Certified correlations of the spin-(½, 5/2, ½) Heisenberg ladder with decorated rungs

Each cell n ∈ ℤ has spins aₙ, bₙ and cₙ of lengths ½, 5/2 and ½ (ħ = 1), and

H = Σₙ [aₙ·aₙ₊₁ + cₙ·cₙ₊₁ + 0.75 (aₙ·bₙ + bₙ·cₙ)].

Bound the mean of O = aₙ·aₙ₊₁, averaged over n, in every ground state, and then other correlations.

Bounds are rounded outwards (lower ones down, upper ones up). Widths come from the printed bounds.

The spectrum of O runs from −0.75 to 0.25. A matrix-product state of bond dimension χ = 48 has energy at most U = −2.9922 per cell. A ground state of H is a trial state for H + tΣₙO, so if that operator's energy is at least L(t), then t⟨O⟩ ≥ L(t) − U.

For t = 2, that operator is the sum of the translates of

K = 3 a₂·a₃ + c₁·c₂ + 0.75 a₂·b₂ + 0.75 b₂·c₂.

The lowest sectors of K begin at −1.625 for total spin ½, −3.712 for 3/2 and −4.238 for 5/2. So ⟨O⟩ ≥ (−4.238 + 2.9922)/2 ≥ −0.623.

For t = −1, take

K = c₁·c₂ + 0.75 a₂·b₂ + 0.75 b₂·c₂.

The cluster also holds a₃, which this operator leaves free but the sectors count. The lowest sectors of K begin at −2.375 for total spin ½, −2.892 for 3/2 and −2.892 for 5/2. The lowest is a root of 128λ³ + 464λ² + 260λ − 33. So ⟨O⟩ ≤ (−2.892 + 2.9922)/(−1) ≤ −0.100.

Averaged over translations, any state's density matrix on the consecutive sites a₁, b₁, c₁, a₂, b₂, c₂, a₃, b₃ (written a₁…b₃) has equal marginals on its first and last five spins. Minimizing the energy over all such matrices, at round values of t picked with hindsight from the optimization below, gives:

t | L(t) | ⟨O⟩
−2 | −2.787 | ≤ −0.102
−1 | −2.842 | ≤ −0.150
−0.5 | −2.928 | ≤ −0.128
0.5 | −3.192 | ≥ −0.400
1 | −3.358 | ≥ −0.366
2 | −3.730 | ≥ −0.369

With t optimized for each side, and shown rounded, the interval closes as follows. Each row rests on separate certificates, which are not printed. Widths are fractions of the operator's spectral range.

best cluster tried of each length, by L(0) | L(0) | best t (lower, upper) | ⟨O⟩ | width | time
c₁…a₃ | −3.167 | 1.8, −1.177 | −0.622 to −0.107 | 52% | 0.1 s
a₁…c₂ | −3.167 | 1.8, −1.25 | −0.622 to −0.108 | 51% | 0.3 s
b₁…b₃ | −3.082 | 0.96, −0.944 | −0.541 to −0.146 | 40% | 1 s
a₁…b₃ | −3.046 | 1.26, −0.90 | −0.364 to −0.150 | 21% | 4 s

Without any U, a₁…b₃ allows −0.501 to 0.25; with U = −2.37499 (χ = 1), −0.491 to 0.184; with U = −2.882 (χ = 2), −0.418 to −0.059; with U = −2.963 (χ = 4), −0.383 to −0.121; with U = −2.9847 (χ = 8), −0.369 to −0.142.

The same method bounds other means. The last two columns, from the density matrix that gives L(0) and from the trial state, are uncertified.

operator | spectral range | proved on a₁…b₃ | width | at L(0) | trial state
aₙ·aₙ₊₁ | 1 | −0.364 to −0.150 | 21% | −0.265 | −0.247
aₙ·bₙ | 3 | −1.748 to −1.448 | 10% | −1.656 | −1.666
cₙ·aₙ₊₁ | 1 | −0.272 to −0.083 | 19% | −0.183 | −0.177
aₙ·cₙ | 1 | 0.181 to 0.25 | 6.9% | 0.232 | 0.239
bₙ·aₙ₊₁ | 3 | 0.832 to 1.218 | 13% | 1.107 | 1.043
bₙ·bₙ₊₁ | 15 | −7.126 to −4.865 | 15% | −6.682 | −6.291
cₙ·aₙ₊₂ | 1 | 0.003 to 0.232 | 23% | 0.177 | 0.144
bₙ·aₙ₊₂ | 3 | −1.386 to −0.317 | 36% | −1.114 | −0.849
aₙ·aₙ₊₂ | 1 | 0.019 to 0.249 | 23% | 0.204 | 0.149

These averages over n have consequences. The spins aₙ and bₙ are entangled for at least some n, as −1.448 < −1.25, the limit for separable states.